Confining the equilibrium size of ¹A₁ in two electrons on three charges 5/4 (isosceles triangle with apex angle 30°)

Two electrons move in the continuum around fixed point charges: X(1) and X(3) are each a distance R from X(2), at an angle of 30°. In atomic units Ĥ = h₁ + h₂ + 1/r₁₂ + C/R, with h = −∇²/2 − (5/4)/r_X(1) − (5/4)/r_X(2) − (5/4)/r_X(3). Here C/R is the centres' exact repulsion, so C is (25/16)/0.5176 + 2·(25/16)/1 ≈ 6.144. The point group is C2v, with X(1) at (0, 0.26, −0.32)R, X(2) at (0, 0, 0.64)R and X(3) at (0, −0.26, −0.32)R. E(R) is the lowest level in ¹A₁ (totally symmetric). Where is its minimum, with the shape held fixed?

Bounds are rounded outwards (lower ones down, upper ones up), C is rounded down in the bound for small R, and each chord's constant term comes from its rounded slope. Gaps and percentages come from the printed numbers, and the gaps are rounded up.

At each size, h is replaced by certified lower bounds on its levels, and 1/r₁₂ by the smaller (Q r₁₂ Q)⁻¹ on a set Q of orbital pairs. That is Bazley's lower bound on E, and it also gives a ρ below the next level. A normalized ψ of K correlated Gaussians gives the upper bound λ, with residual r = (Ĥ − λ)ψ. For a shift c that makes Ĥ + c positive, (Ĥ − E)(Ĥ − ρ)/(Ĥ + c) ≥ 0. This weighted form of Temple's inequality puts E within the gap μ(ρ + c)/(ρ − λ) of λ, for a certified μ ≥ ⟨r|(Ĥ + c)⁻¹|r⟩, rounded up far enough to cover the rounding of λ. An uncertified scan with a small basis locates the well and guides the choice of sizes. At R = 2.7, where ρ = −1.245 and c = 4.825:

K | λ | weighted gap
8 | −1.606 | 0.0294·3.58/0.361 ≤ 0.292
16 | −1.6168 | 0.00640·3.58/0.3718 ≤ 0.0617
32 | −1.6189 | 0.00124·3.58/0.3739 ≤ 0.0119
64 | −1.61942 | 0.000122·3.58/0.37442 ≤ 0.00117
128 | −1.619464 | 1.35×10⁻⁵·3.58/0.374464 ≤ 0.000130
256 | −1.6194689 | 1.64×10⁻⁶·3.58/0.3744689 ≤ 0.0000157

The well's lowest upper bound is U = −1.6194689, at R = 2.7. Other sizes, each with its own c, can do with fewer Gaussians where they lie well above that:

R | Bazley | ρ | K | λ | weighted gap | best lower bound L | seconds
1.3 | −1.1704 | 0.102 | 16 | −1.1175 | 0.00576·5.977/1.2195 ≤ 0.0283 | −1.1458 | 4.6
2.15 | −1.6216 | −0.999 | 64 | −1.586547 | 0.000116·4.544/0.587547 ≤ 0.000898 | −1.587445 | 7.2
2.52 | −1.6479 | −1.185 | 128 | −1.6168875 | 1.13×10⁻⁵·3.678/0.4318875 ≤ 0.0000963 | −1.6169838 | 16
2.64 | −1.6470 | −1.226 | 256 | −1.6192278 | 1.59×10⁻⁶·3.547/0.3932278 ≤ 0.0000144 | −1.6192422 | 60
2.675 | −1.6470 | −1.237 | 256 | −1.6194358 | 1.63×10⁻⁶·3.567/0.3824358 ≤ 0.0000153 | −1.6194511 | 72
2.7 | −1.6467 | −1.245 | 256 | −1.6194689 | 1.64×10⁻⁶·3.58/0.3744689 ≤ 0.0000157 | −1.6194846 | 69
2.717 | −1.6478 | −1.251 | 256 | −1.6194393 | 1.50×10⁻⁶·3.588/0.3684393 ≤ 0.0000147 | −1.6194540 | 61
2.75 | −1.6461 | −1.260 | 256 | −1.6192672 | 1.69×10⁻⁶·3.406/0.3592672 ≤ 0.0000161 | −1.6192833 | 60
2.85 | −1.6449 | −1.288 | 128 | −1.617909 | 1.38×10⁻⁵·3.457/0.329909 ≤ 0.000145 | −1.618054 | 21
3.15 | −1.6314 | −1.350 | 128 | −1.608270 | 1.31×10⁻⁵·3.4/0.258270 ≤ 0.000173 | −1.608443 | 20
4 | −1.5796 | −1.440 | 64 | −1.56280 | 0.000144·3.325/0.12280 ≤ 0.00390 | −1.56670 | 9.7
6.2 | −1.4891 | −1.477 | 8 | −1.474 | no bound | −1.4891 | 5.5
10 | −1.5014 | −1.494 | 8 | −1.488 | no bound | −1.5014 | 5.2
16 | −1.5168 | −1.504 | 8 | −1.5155 | 0.00110·3.813/0.0115 ≤ 0.3648 | −1.5168 | 15
20 | −1.5268 | −1.515 | 8 | −1.5248 | 0.00109·3.878/0.0098 ≤ 0.4314 | −1.5268 | 15
25 | −1.5821 | −1.555 | 32 | −1.532 | no bound | −1.5821 | 15
36 | −1.5419 | −1.537 | 8 | −1.54137 | 0.00109·3.993/0.00437 ≤ 0.99597 | −1.5419 | 14
45 | −1.5492 | −1.546 | 8 | −1.5455 | no bound | −1.5492 | 14
55 | −1.5528 | −1.552 | 8 | −1.5485 | no bound | −1.5528 | 5.2
80 | −1.5655 | −1.558 | 32 | −1.553 | no bound | −1.5655 | 14
100 | −1.5708 | −1.570 | 32 | −1.555 | no bound | −1.5708 | 17
120 | −1.5566 | −1.555 | 8 | −1.55586 | 0.00104·4.594/0.00086 ≤ 5.55554 | −1.5566 | 14
150 | −1.5578 | −1.558 | 8 | −1.55711 | no bound | −1.5578 | 15
180 | −1.5586 | −1.558 | 8 | −1.55793 | no bound | −1.5586 | 16

Scaling lengths by R turns R²Ĥ into a kinetic energy plus R times a fixed potential, so R²E is concave and lies above its chords. Between sizes a and b, R²(E − U) is therefore at least its own chord less |U|(R − a)(b − R). Give each size with L > U the reach w = R√((L − U)/|U|), rounded down. By Cauchy–Schwarz, E stays above U between two sizes whose reaches add up to more than the step between them:

R | L − U | w | w + next w, against the step
1.3 | 0.4736689 | 0.703 | 1.005 > 0.85
2.15 | 0.0320239 | 0.302 | 0.4007 > 0.37
2.52 | 0.0024851 | 0.0987 | 0.1299 > 0.12
2.64 | 0.0002267 | 0.0312 | 0.04006 > 0.035
2.675 | 0.0000178 | 0.00886 | —
2.7 | −0.0000157 | no reach | —
2.717 | 0.0000149 | 0.00824 | 0.03764 > 0.033
2.75 | 0.0001856 | 0.0294 | 0.1136 > 0.1
2.85 | 0.0014149 | 0.0842 | 0.3432 > 0.3
3.15 | 0.0110259 | 0.259 | 0.981 > 0.85
4 | 0.0527689 | 0.722 | 2.472 > 2.2
6.2 | 0.1303689 | 1.75 | 4.45 > 3.8
10 | 0.1180689 | 2.7 | 6.72 > 6
16 | 0.1026689 | 4.02 | 8.8 > 4
20 | 0.0926689 | 4.78 | 8.57 > 5
25 | 0.0373689 | 3.79 | 11.66 > 11
36 | 0.0775689 | 7.87 | 17.24 > 9
45 | 0.0702689 | 9.37 | 20.47 > 10
55 | 0.0666689 | 11.1 | 25.7 > 25
80 | 0.0539689 | 14.6 | 31.9 > 20
100 | 0.0486689 | 17.3 | 40.9 > 20
120 | 0.0628689 | 23.6 | 52.8 > 30
150 | 0.0616689 | 29.2 | 64 > 30
180 | 0.0608689 | 34.8 | —

For small R, uniting the centres and dropping the electrons' repulsion (1s², charge 15/4) gives E ≥ −14.0625 + 6.1435/R, which is at least 1.29 up to R = 0.4. Its reach there is 0.536, and 1.239 > 0.9 joins it to R = 1.3. For large R, the lowest level of h is above −0.8018 at R = 180 and never falls on stretching (Lieb and Simon), so from there on E ≥ −1.6036 > U. Over all R, then, E is lowest between R = 2.675 and 2.717 (±0.78%). The chords there, rounded down to R²E ≥ 11.7226166 − 8.7143183R and 11.8445003 − 8.7594604R, keep E above −1.619505 and −1.619489, so that minimum is in [−1.619505, −1.6194689]. E is at least −1.4891 at R = 6.2 and down to −1.55793 or less at 180, so a barrier separates the well from the latter size. Scaling a trial function of kinetic energy T from its own size a gives E(R) ≤ T(a/R)² + (λ − T)(a/R). That is weakest between R = 6.2 and 10, where T = 1.4152 and 1.5555, and keeps E below −1.38 all the way. So the barrier is between 0.1303689 and 0.239505 high. The minimum is between 0.0569689 and 0.057005 below separated centres with one 1s electron on a charge 5/4 and one 1s electron on another charge 5/4 (−25/32 − 25/32 = −1.5625), a depth known to ±0.032%. Other ways of breaking up, or of changing shape, may lie lower. Bazley's bounds alone first exceed U at R = 1.3 and 4, going outwards.